Where Temple's bound loses for ¹A₁′, ³E′ and ¹E′ in two electrons on charges 1/2, 3/2, 3/2 and 3/2 (centred triangle, R = 1.5 bohr)

Two electrons move in the continuum around fixed point charges: X(2), X(3) and X(4) form an equilateral triangle, at a distance R from X(1) at its centre, where R = 1.5. In atomic units Ĥ = h₁ + h₂ + 1/r₁₂, with h = −∇²/2 − (1/2)/r_X(1) − (3/2)/r_X(2) − (3/2)/r_X(3) − (3/2)/r_X(4). Energies omit the Coulomb energy among the centres, 3·(3/4)/1.5 + 3·(9/4)/2.598 ≈ 4.098. The point group is D3h, with X(1) at (0, 0, 0), X(2) at (1.50, 0, 0), X(3) at (−0.75, 1.30, 0) and X(4) at (−0.75, −1.30, 0). In each of the sectors ¹A₁′ (totally symmetric), ³E′ (transforming like x) and ¹E′, the levels are E₀ ≤ E₁ ≤ …, with each multiplet counted once. How is a trial function's residual spread over kinetic energy, and what does weighting it gain?

Bounds are rounded outwards (lower ones and ρ down, upper ones up), and gaps and percentages come from the printed numbers. Gaps, w and w·m are rounded up, and shares of ‖r‖² down.

Certified lower bounds on the levels of h include −2.9534 (1a₁′), −2.4703 (1e′), −1.5436 (2a₁′), −1.4005 (2e′) and −1.0829 (3e′). Their sums bound the levels of Ĥ, as the repulsion is positive. Bazley's projection, 1/r₁₂ ≥ (Q r₁₂ Q)⁻¹ with Q spanned by the pairs of 34 orbitals, restores part of it:

sector | some low configurations without repulsion | Bazley's E₀ ≥ | Bazley's E₁ ≥
¹A₁′ | (1a₁′)² −5.9068, (1e′)² −4.9406, 1a₁′ 2a₁′ −4.4970 | −5.3141 | −4.2678
³E′ | 1a₁′ 1e′ −5.4237, 1a₁′ 2e′ −4.3539, 1a₁′ 3e′ −4.0363 | −4.9951 | −3.9544
¹E′ | 1a₁′ 1e′ −5.4237, (1e′)² −4.9406, 1a₁′ 2e′ −4.3539 | −4.8173 | −4.3520

For a normalized ψ of K symmetrized correlated Gaussians, λ = ⟨Ĥ⟩ is an upper bound and r = (Ĥ − λ)ψ is the residual. If λ < ρ ≤ E₁, then (Ĥ − E₀)(Ĥ − ρ) ≥ 0, which gives Temple's E₀ ≥ λ − ‖r‖²/(ρ − λ). Even with half its kinetic energy, h is certified to stay above −4.3. So with T the electrons' kinetic energy and any s > 0, Ĥ + c ≥ (T + s)/2 for c = 8.6 + s/2. Dividing the product by Ĥ + c discounts the residual's short wavelengths, and gives the weighted bound E₀ ≥ λ − μ(ρ + c)/(ρ − λ) for a certified μ ≥ 2⟨r|(T + s)⁻¹|r⟩. Both norms are rounded up far enough to cover the rounding of λ.

Both norms come from m(t) = ⟨r|exp(−tT)|r⟩, in which kinetic energies above about 1/t are damped: ‖r‖² = m(0), and μ must be at least 2∫exp(−st)m(t)dt over t > 0. That integrand is convex, so trapezoids overestimate it, and any μ ≥ Σ w·m will do. The weight w is exp(−st) times the lengths of the intervals beside t, with 2/s for the unbounded one. Each sector's first table has m for several bases, and that sum for the largest, all rounded up. Its second compares some smaller bases' gaps with their error, estimated by the height δ of their λ above the best one.

¹A₁′ has ρ = −4.268, s = 2 and c = 9.6:

t | m, K = 8 | m, K = 32 | m, K = 128 | w | w·m
0 | 0.905 | 0.216 | 0.0408 | 5.00×10⁻⁶ | 2.04×10⁻⁷
5×10⁻⁶ | not computed | not computed | 0.00463 | 2.00×10⁻⁵ | 9.26×10⁻⁸
2×10⁻⁵ | not computed | not computed | 0.00160 | 9.50×10⁻⁵ | 1.52×10⁻⁷
0.0001 | not computed | 0.0391 | 0.000472 | 0.000480 | 2.27×10⁻⁷
0.0005 | not computed | 0.0147 | 0.000147 | 0.00190 | 2.80×10⁻⁷
0.002 | 0.178 | 0.00588 | 5.78×10⁻⁵ | 0.00947 | 5.48×10⁻⁷
0.01 | 0.0718 | 0.00172 | 1.78×10⁻⁵ | 0.0471 | 8.39×10⁻⁷
0.05 | 0.0217 | 0.000434 | 4.15×10⁻⁶ | 0.172 | 7.14×10⁻⁷
0.2 | 0.00378 | 9.46×10⁻⁵ | 6.84×10⁻⁷ | 0.637 | 4.36×10⁻⁷
1 | 0.000358 | 7.43×10⁻⁶ | 4.15×10⁻⁸ | 0.244 | 1.02×10⁻⁸

The sum is at most 3.51×10⁻⁶. With μ = 3.51×10⁻⁶ and λ = −5.2962508 the gap is 3.51×10⁻⁶·5.332/1.0282508 ≤ 0.0000183, against Temple's 0.0408/1.0282508 ≤ 0.0397. So E₀ ∈ [−5.2962691, −5.2962508].

K | λ | δ | ‖r‖² | μ | Temple gap/δ | weighted gap/δ
2 | −5.240 | 0.0563 | 2.17 | 0.107 | 40 | 10
4 | −5.274 | 0.0223 | 1.46 | 0.0428 | 65 | 10
8 | −5.2906 | 0.00565 | 0.905 | 0.0132 | 157 | 12
16 | −5.2952 | 0.00105 | 0.505 | 0.00255 | 468 | 13
32 | −5.29611 | 0.000141 | 0.216 | 0.000343 | 1490 | 13

³E′ has ρ = −3.955, s = 2 and c = 9.6:

t | m, K = 8 | m, K = 32 | m, K = 128 | w | w·m
0 | 1.30 | 0.318 | 0.0515 | 2.00×10⁻⁵ | 1.03×10⁻⁶
2×10⁻⁵ | not computed | not computed | 0.00293 | 0.000100 | 2.93×10⁻⁷
0.0001 | not computed | 0.0735 | 0.00114 | 0.000480 | 5.48×10⁻⁷
0.0005 | 0.613 | 0.0267 | 0.000366 | 0.00190 | 6.96×10⁻⁷
0.002 | 0.295 | 0.0112 | 0.000134 | 0.00947 | 1.27×10⁻⁶
0.01 | 0.0906 | 0.00309 | 4.20×10⁻⁵ | 0.0471 | 1.98×10⁻⁶
0.05 | 0.0232 | 0.000795 | 1.08×10⁻⁵ | 0.172 | 1.86×10⁻⁶
0.2 | 0.00534 | 0.000164 | 1.77×10⁻⁶ | 0.637 | 1.13×10⁻⁶
1 | 0.000321 | 1.14×10⁻⁵ | 1.06×10⁻⁷ | 0.244 | 2.59×10⁻⁸

The sum is at most 8.84×10⁻⁶. With μ = 8.84×10⁻⁶ and λ = −4.9862287 the gap is 8.84×10⁻⁶·5.645/1.0312287 ≤ 0.0000484, against Temple's 0.0515/1.0312287 ≤ 0.0500. So E₀ ∈ [−4.9862771, −4.9862287].

K | λ | δ | ‖r‖² | μ | Temple gap/δ | weighted gap/δ
2 | −4.893 | 0.0932 | 2.79 | 0.160 | 32 | 10
4 | −4.955 | 0.0312 | 1.98 | 0.0564 | 63 | 10
8 | −4.9783 | 0.00793 | 1.30 | 0.0164 | 160 | 11
16 | −4.9843 | 0.00193 | 0.673 | 0.00417 | 339 | 12
32 | −4.98598 | 0.000249 | 0.318 | 0.000614 | 1239 | 14

¹E′ has ρ = −4.352, s = 2 and c = 9.6:

t | m, K = 8 | m, K = 32 | m, K = 128 | w | w·m
0 | 1.51 | 0.339 | 0.0493 | 2.00×10⁻⁵ | 9.86×10⁻⁷
2×10⁻⁵ | not computed | not computed | 0.00535 | 0.000100 | 5.35×10⁻⁷
0.0001 | not computed | 0.0932 | 0.00218 | 0.000480 | 1.05×10⁻⁶
0.0005 | not computed | 0.0435 | 0.000653 | 0.00190 | 1.25×10⁻⁶
0.002 | 0.413 | 0.0186 | 0.000247 | 0.00947 | 2.34×10⁻⁶
0.01 | 0.141 | 0.00544 | 7.31×10⁻⁵ | 0.0471 | 3.45×10⁻⁶
0.05 | 0.0407 | 0.00140 | 1.67×10⁻⁵ | 0.172 | 2.88×10⁻⁶
0.2 | 0.00800 | 0.000283 | 2.58×10⁻⁶ | 0.637 | 1.65×10⁻⁶
1 | 0.000540 | 2.22×10⁻⁵ | 1.69×10⁻⁷ | 0.244 | 4.13×10⁻⁸

The sum is at most 1.42×10⁻⁵. With μ = 1.42×10⁻⁵ and λ = −4.791990 the gap is 1.42×10⁻⁵·5.248/0.439990 ≤ 0.000170, against Temple's 0.0493/0.439990 ≤ 0.113. So E₀ ∈ [−4.792160, −4.791990].

K | λ | δ | ‖r‖² | μ | Temple gap/δ | weighted gap/δ
1 | −4.536 | 0.256 | 3.47 | 0.378 | 74 | 42
2 | −4.697 | 0.0950 | 3.01 | 0.151 | 92 | 24
4 | −4.751 | 0.0410 | 2.12 | 0.0707 | 130 | 23
8 | −4.778 | 0.0140 | 1.51 | 0.0260 | 253 | 23
16 | −4.7891 | 0.00289 | 0.860 | 0.00645 | 681 | 27

At most 2.72 m(t) of ‖r‖² can lie at kinetic energies T < 1/t, so the rest lies higher. That share is shown for the largest basis, using a lower bound on its ‖r‖². The table also gives the factors by which the error and the two norms fall as K grows, and the enclosure's width relative to the ionization energy (the ion's ground energy, from a separate trial function, less this level's upper bound: −2.953 + 5.296 = 2.343 for ¹A₁′, −2.953 + 4.986 = 2.033 for ³E′, −2.953 + 4.791 = 1.838 for ¹E′).

sector | share of ‖r‖² | K | δ falls by | μ by | ‖r‖² by | width | seconds for the largest basis
¹A₁′ | 1 − 2.72·0.00160/0.0406 ≥ 89% at T > 50000 | 8 → 32 | 40 | 38 | 4.2 | 0.00078% | 72
³E′ | 1 − 2.72·0.00293/0.0513 ≥ 84% at T > 50000 | 8 → 32 | 32 | 27 | 4.1 | 0.0024% | 69
¹E′ | 1 − 2.72·0.00535/0.0492 ≥ 70% at T > 50000 | 4 → 16 | 14 | 11 | 2.5 | 0.0092% | 69